Is there a gap in a qutrit chain with the move 02 ↔ 11?

Each site of an infinite chain has the states |0⟩, |1⟩, |2⟩, and H = Σhᵢ, where hᵢ acts on 2 consecutive sites as P₁ + P₂, with orthogonal projectors on
P₁: |02⟩ − 2|11⟩
P₂: the span of |10⟩, |22⟩
Bound Δ, the infimum of the positive spectrum over all finite defects and domain walls between zero-energy states.

All bounds are rounded outwards (lower ones down, upper ones up). The percentage width comes from the printed bounds, as does the percentage after “at least”, which is rounded down.

The moves conserve the count N(1) + 2N(2). Up to period 3, the repeating patterns on which no term acts are 0, 12 and 012.

Upper bounds. H maps a finite defect in such patterns only to other shapes and positions of it, and any positive level among these is at least Δ. A search of thousands of defects for low levels gave these examples:
- …000 22 000… and …000 112 000… form a closed class, which stays in place. On it 5H = [[6,−2], [−2,4]]. Here the lowest level is (5 − √5)/5 ≤ 0.5528.
- …000 2 000… and …000 11 000… form a closed class, which stays in place. On it 5H = [[1,−2], [−2,9]]. Here the lowest level is (5 − 2√5)/5 ≤ 0.1056.
- …000 2121…, …000 11 1212… and …000 102 2121… form a closed class, which stays in place. On it 5H = [[1,−2,0], [−2,8,−2], [0,−2,11]]. Here the lowest level is at most 0.0885537, a root of 25x³ − 100x² + 99x − 8.

On 3 sites, h₁+h₂ splits the strings on which it acts into connected classes:
002 011 (and 1 more with this spectrum): [[1,−2], [−2,4]]/5, eigenvalues 0, 1
010 (and 6 more with this spectrum): 1
020 110: [[1,−2], [−2,9]]/5, characteristic polynomial 5x² − 10x + 1, eigenvalues (5 − 2√5)/5, (5 + 2√5)/5
021 102 111: [[1,0,−2], [0,6,−2], [−2,−2,8]]/5, characteristic polynomial (x − 1)(25x² − 50x + 4), eigenvalues (5 − √21)/5, 1, (5 + √21)/5
022 112: [[6,−2], [−2,4]]/5, characteristic polynomial 5x² − 10x + 4, eigenvalues (5 − √5)/5, (5 + √5)/5
222: 2

Lower bounds. Let εₘ be the least nonzero level of m consecutive terms with open ends. Terms more than 1 apart commute, so their products are ≥ 0, and ‖h‖ ≤ 1. Squaring the block and adding its translates, as Knabe did, then gives Δ ≥ (mεₘ − 1)/(m − 1), which no length below makes positive. Gosset and Mozgunov's weights j(m + 1 − j) on the terms give (ε₇ − 1/12) at m = 7. More flexibly, a semidefinite program makes Σᵢⱼhᵢhⱼ/(m − |i − j|) − γΣhᵢ/m + Y⊗1 − 1⊗Y ≥ 0 on the block, where Y acts on the excited states of m − 1 terms, within each class of strings that they connect. Over all translates Y cancels and only distant products are missing, so H² ≥ γH and Δ ≥ γ.
m | largest matrix | εₘ ≥ | in the class of | Gosset–Mozgunov | unknowns in Y | γ | seconds
2 | 3 | 0.0834 | 021 | none | 3 | fails (≈ −0.82) | 0.02
3 | 5 | 0.0834 | 0021 | none | 22 | 0.0885536 | 0.2
4 | 8 | 0.0834 | 00021 | none | – | not run | 0.05
5 | 13 | 0.0834 | 000021 | none | – | not run | 0.1
6 | 21 | 0.0834 | 0000021 | none | – | not run | 0.3
7 | 34 | 0.0834 | 00000021 | 0.0000666 | – | not run | 1

What mattered at m = 3. Each version of that inequality is limited by a worst block state (uncertified), whose products at distance 0, 1, … add up to about the best γ, in units of its energy. With Y = 0 it has ≈0, 50, 50% of its energy on successive terms (averaged over degenerate states), whereas Y forces equal shares.
version | % of its energy in the leading parts of h | products by distance | γ
Y = 0 | P₁: 88, P₂: 12 | 1.000, −1.375, ≈0 | none
no products beyond distance 1 | P₁: 81, P₂: 19 | 1.000, −1.020 | none
full | P₁: 94, P₂: 6 | 1.0000, −0.9697, 0.0582 | 0.0885536

So 0.0885536 ≤ Δ ≤ 0.0885537, a width of under 0.001% of the upper bound. The level ε₇ ≤ 0.0835, with ≈0, ≈0, ≈0, ≈0, ≈0, 50, 50% of its energy on successive terms (averaged over its degenerate states), lies at least 5.7% below Δ: the ends put it inside the bulk gap.